Hydrogen in a hard sphere with a field gradient, a transverse electric field and a magnetic field

In atomic units and without spin, H = ½(p + A)² − 1/r + 0.003(2z² − x² − y²) + 0.08x, with A = 0.1(−y, x, 0), in the continuum ball r < 6, with ψ = 0 at its wall. Enclose E, the lowest level with odd parity in z. Levels are counted within that sector.

Bounds are rounded outwards (lower ones and floors down, upper ones up). Gaps come from the printed numbers.

Split off U = 0.003(2z² − x² − y²) + 0.08x + 0.005(x² + y²), which is at least −0.108 − 0.48 = −0.588 in the ball. The rest, including 0.1L_z, separates, and local energies bound its first levels:
level | orbital (m) | at least | with U = −0.588
1 | 2p (0) | −0.0556 | −0.6436
2 | 3d (−1) | 0.0803 | −0.5077
3 | 4f (−2) | 0.2215 | −0.3665
4 | 3d (1) | 0.2803 | −0.3077
5 | 5g (−3) | 0.3875 | −0.2005
6 | 4f (0) | 0.4215 | −0.1665
7 | 3p (0) | 0.4215 | −0.1665
8 | 6h (−4) | 0.5829 | −0.0051
9 | 5g (−1) | 0.5875 | −0.0005
10 | 4f (2) | 0.6215 | 0.0335
11 | 4d (−1) | 0.7020 | 0.1140
12 | 6h (−2) | 0.7829 | 0.1949

Try f = r(6 − r)Y(1, 0), where Y(ℓ, m) are normalized spherical harmonics with Condon–Shortley signs.
  (2z² − x² − y²)Y(1, 0) = r²[(4/5)Y(1, 0) + (6√21/35)Y(3, 0)], and ⟨r²⟩ = 15.
  xY(1, 0) = r[−(√10/10)Y(2, 1) + (√10/10)Y(2, −1)], and ⟨r⟩ = 15/4.
  (x² + y²)Y(1, 0) = r²[(2/5)Y(1, 0) − (2√21/35)Y(3, 0)], and ⟨r²⟩ = 15.
With ⟨½p²⟩ = 7/24 and ⟨1/r⟩ = 7/24, E ≤ 7/24 − 7/24 + 0.036 + 0.03 ≤ 0.0660, and the variance is 0.07468. Temple's bound E ≥ ⟨H⟩ − variance/(ρ − ⟨H⟩) needs a floor ρ under level 2 but above ⟨H⟩, and −0.5077 is too low.

To raise it, replace U by sU − 0.588(1 − s), so that every level rises with s. A floor ρ for one level then stays valid at larger s. There, each negative root of (H − ρ)v = μ(H − ρ)²v in a basis gives a floor ρ + 1/μ for one of the levels below (Lehmann). With 455 polynomials, and each s chosen beforehand from their Ritz values:
s | floor used | new floors, from level 1 | seconds, given the matrices
0.1 | 0.1949 for level 12 | −0.5809, −0.4442, −0.3024, −0.2442, −0.1361, −0.1030, −0.1007, 0.0594, 0.0652, 0.0975, 0.1775 | 0.07
0.2 | 0.1775 for level 11 | −0.5196, −0.3820, −0.2389, −0.1820, −0.0720, −0.0393, −0.0358, 0.1239, 0.1305, 0.1608 | 0.07
0.4 | 0.1239 for level 8 | −0.4010, −0.2611, −0.1135, −0.0614, 0.0556, 0.0877, 0.0913 | 0.07
0.55 | 0.0556 for level 5 | −0.3154, −0.1734, −0.0212, 0.0261 | 0.06
0.6 | 0.0261 for level 4 | −0.2875, −0.1447, 0.0092 | 0.06
0.85 | 0.0092 for level 3 | −0.1525, −0.0045 | 0.06
With ρ = −0.0045 as the floor for level 2, the single function f still gives nothing. Four orthogonal functions, each normalized, do better:
function | row of H | row of H² | coefficient
r(6 − r)Y(1, 0) | 0.0660, 0.2028, −0.0980, 0.0980 | 0.07903, 0.22323, −0.05580, 0.03620 | 5
r(6 − r)(r − 15/4)Y(1, 0) | 0.2028, 0.5960, −0.0455, 0.0455 | 0.22323, 0.91663, −0.09078, 0.08167 | −1
r²(6 − r)Y(2, 1) | −0.0980, −0.0455, 0.4181, 0 | −0.05580, −0.09078, 0.34284, −0.01676 | 1
r²(6 − r)Y(2, −1) | 0.0980, 0.0455, 0, 0.2181 | 0.03620, 0.08167, −0.01676, 0.21561 | −1
That mixture has ⟨H⟩ ≈ −0.9238/28 ≈ −0.0330, ⟨H²⟩ ≈ 0.67695/28 ≈ 0.02418 and variance 0.0231, so −0.85 ≤ E ≤ −0.03.

Lehmann's lower bound is Temple's for the best mixture. Here it and Ritz's upper bound use polynomials in r, x, y and z that vanish at the wall, and Δ ≈ 0.152 is the distance to level 2.
degree | functions | Lehmann from −0.0045 | Ritz | gap/Δ | seconds, given the matrices
2 | 1 | no bound | 0.0661 | – | 0.003
3 | 4 | −0.72 | −0.04 | 4.5 | 0.004
4 | 10 | −0.136 | −0.068 | 0.45 | 0.004
5 | 20 | −0.085 | −0.073 | 0.079 | 0.004
6 | 35 | −0.0765 | −0.0746 | 0.013 | 0.005
8 | 84 | −0.074739 | −0.074718 | 1.4e-4 | 0.007
10 | 165 | −0.074718795 | −0.074718730 | 4.3e-7 | 0.02
The first floor, −0.5077, is below E itself.

The best function has ⟨2z² − x² − y²⟩ ≈ 5.04 (f has 12.0), ⟨x⟩ ≈ −1.56 (f has 0) and ⟨x² + y²⟩ ≈ 6.33 (f has 6.00), and its largest weights are 0.7011 on Y(1, 0), 0.2146 on Y(2, −1), 0.0382 on Y(2, 1), 0.0306 on Y(3, −2) and 0.0103 on Y(3, 0) (uncertified).

Scaling the applied fields:
factor | steps in s | level 2's floor before | after | lower | upper
0.1 | 1 | 0.1115 | 0.1714 | −0.053416 | −0.053415
0.3 | 2 | −0.0261 | 0.1527 | −0.051563 | −0.051562
0.7 | 7 | −0.3013 | 0.1116 | −0.058634 | −0.058633
1 | 6 | −0.5077 | −0.0045 | −0.074719 | −0.074718
At factor 1.3 no bound was found.